Three strictly correlated electrons in a dot of 14 squares

In the continuous plane, the density ρ is constant on unit squares, listed with their lowest corners: A (2,0) 0.1, B (3,0) 0.2, C (2,1) 0.2, D (3,1) 0.1, E (2,2) 0.2, F (3,2) 0.1, G (4,2) 0.4, H (2,3) 0.2, J (3,3) 0.1, K (4,3) 0.3, L (0,4) 0.3, M (1,4) 0.4, P (2,4) 0.2, Q (2,5) 0.2. Pairs at distance d repel with w = 1/√(d² + 1). V is the least mean repulsion of any plan, a joint distribution of the 3 positions with density ρ.

Bounds on V are rounded outwards (lower ones down, upper ones up), and the constant κ is rounded up. Gaps come from the printed numbers.

With ∫rρ = (8.4, 9.6) and ∫r²ρ = 65.400, the mean d² of a pair is at most (65.400 − 162.72/3) = 11.16, which would need a fixed centre of mass. As w is falling and convex in d², V ≥ 0.860.

A plan on cell centres becomes a continuous one, with the same distances, when all particles slide together across their cells. This one gives V ≤ 0.981:
probability | cells | d² | repulsion, rounded
0.1 | AFP | 5, 16, 5 | 0.408 + 0.243 + 0.408 = 1.059
0.1 | BJM | 9, 20, 5 | 0.316 + 0.218 + 0.408 = 0.942
0.1 | BKM | 10, 20, 10 | 0.302 + 0.218 + 0.302 = 0.822
0.2 | CKM | 8, 10, 10 | 0.333 + 0.302 + 0.302 = 0.937
0.1 | DLP | 18, 10, 4 | 0.229 + 0.302 + 0.447 = 0.978
0.2 | EGQ | 4, 9, 13 | 0.447 + 0.316 + 0.267 = 1.030
0.2 | GHL | 5, 20, 5 | 0.408 + 0.218 + 0.408 = 1.034

For a lower bound, take any plan and round each coordinate up or down at random, independently and without bias, to a mesh of spacing h. That adds a variance of h²/6 on average, so if w″ ≤ κ the repulsion rises by at most κh²/6 for each pair and axis, or κh² in all. Here w″ peaks at d² = 1.5, and κ = 0.203 suffices. Whatever the plan, each cell's weight goes equally to its corners, giving node occupations m. So for any potential u on the nodes, the rounded plan costs at least the mesh bound, Σmu + min(repulsion − Σu), minimized over all their configurations. For h = 1, with an optimal u rounded:
y = 0, x = 2, 3, 4: m = 0.025, 0.075, 0.05; u = 0, 0.027, 0.025
y = 1, x = 2, 3, 4: m = 0.075, 0.15, 0.075; u = 0.131, 0.187, 0.158
y = 2, x = 2, 3, 4, 5: m = 0.1, 0.15, 0.15, 0.1; u = 0.276, 0.36, 0.287, 0.158
y = 3, x = 2, 3, 4, 5: m = 0.1, 0.15, 0.225, 0.175; u = 0.422, 0.478, 0.388, 0.22
y = 4, x = 0, 1, 2, 3, 4, 5: m = 0.075, 0.175, 0.2, 0.125, 0.1, 0.075; u = 0.141, 0.305, 0.453, 0.438, 0.316, 0.168
y = 5, x = 0, 1, 2, 3: m = 0.075, 0.175, 0.2, 0.1; u = 0.104, 0.225, 0.313, 0.308
y = 6, x = 2, 3: m = 0.05, 0.05; u = 0.144, 0.16
Rounded down, Σmu is 0.8424 and the minimum is 0.0756, with particles at (2, 3), (5, 3) and (1, 5).

Finer meshes, with upper bounds from sliding plans across cells of side h (the best of which stands for V in gap/V), give
h | nodes | mesh bound | κh², rounded up | V ≥ | V ≤ | gap/V | time
1 | 26 | 0.918 | 0.203 | 0.715 | 0.981 | 28% | 0.03 s
1/2 | 79 | 0.935 | 0.051 | 0.884 | 0.951 | 7.1% | 0.09 s
1/3 | 160 | 0.9391 | 0.0226 | 0.9165 | 0.9462 | 3.1% | 0.5 s
1/4 | 269 | 0.9404 | 0.0127 | 0.9277 | 0.9444 | 1.8% | 2 s

Averages over the finest plan (uncertified):
one electron in | the others' centre | nearest neighbour
A, around (2.5, 0.5) | (3.1, 3.6) | 3.0
B, around (3.5, 0.5) | (2.4, 4.0) | 2.9
C, around (2.5, 1.5) | (3.1, 3.9) | 2.7
D, around (3.5, 1.5) | (2.0, 4.2) | 2.7
E, around (2.5, 2.5) | (3.3, 3.9) | 2.5
F, around (3.5, 2.5) | (2.0, 3.8) | 2.6
G, around (4.5, 2.5) | (2.1, 3.7) | 2.5
H, around (2.5, 3.5) | (2.8, 3.4) | 2.4
J, around (3.5, 3.5) | (2.2, 2.5) | 2.7
K, around (4.5, 3.5) | (2.1, 2.9) | 2.6
L, around (0.5, 4.5) | (3.4, 2.9) | 2.6
M, around (1.5, 4.5) | (3.6, 2.3) | 2.9
P, around (2.5, 4.5) | (2.7, 2.5) | 2.6
Q, around (2.5, 5.5) | (3.2, 2.6) | 2.6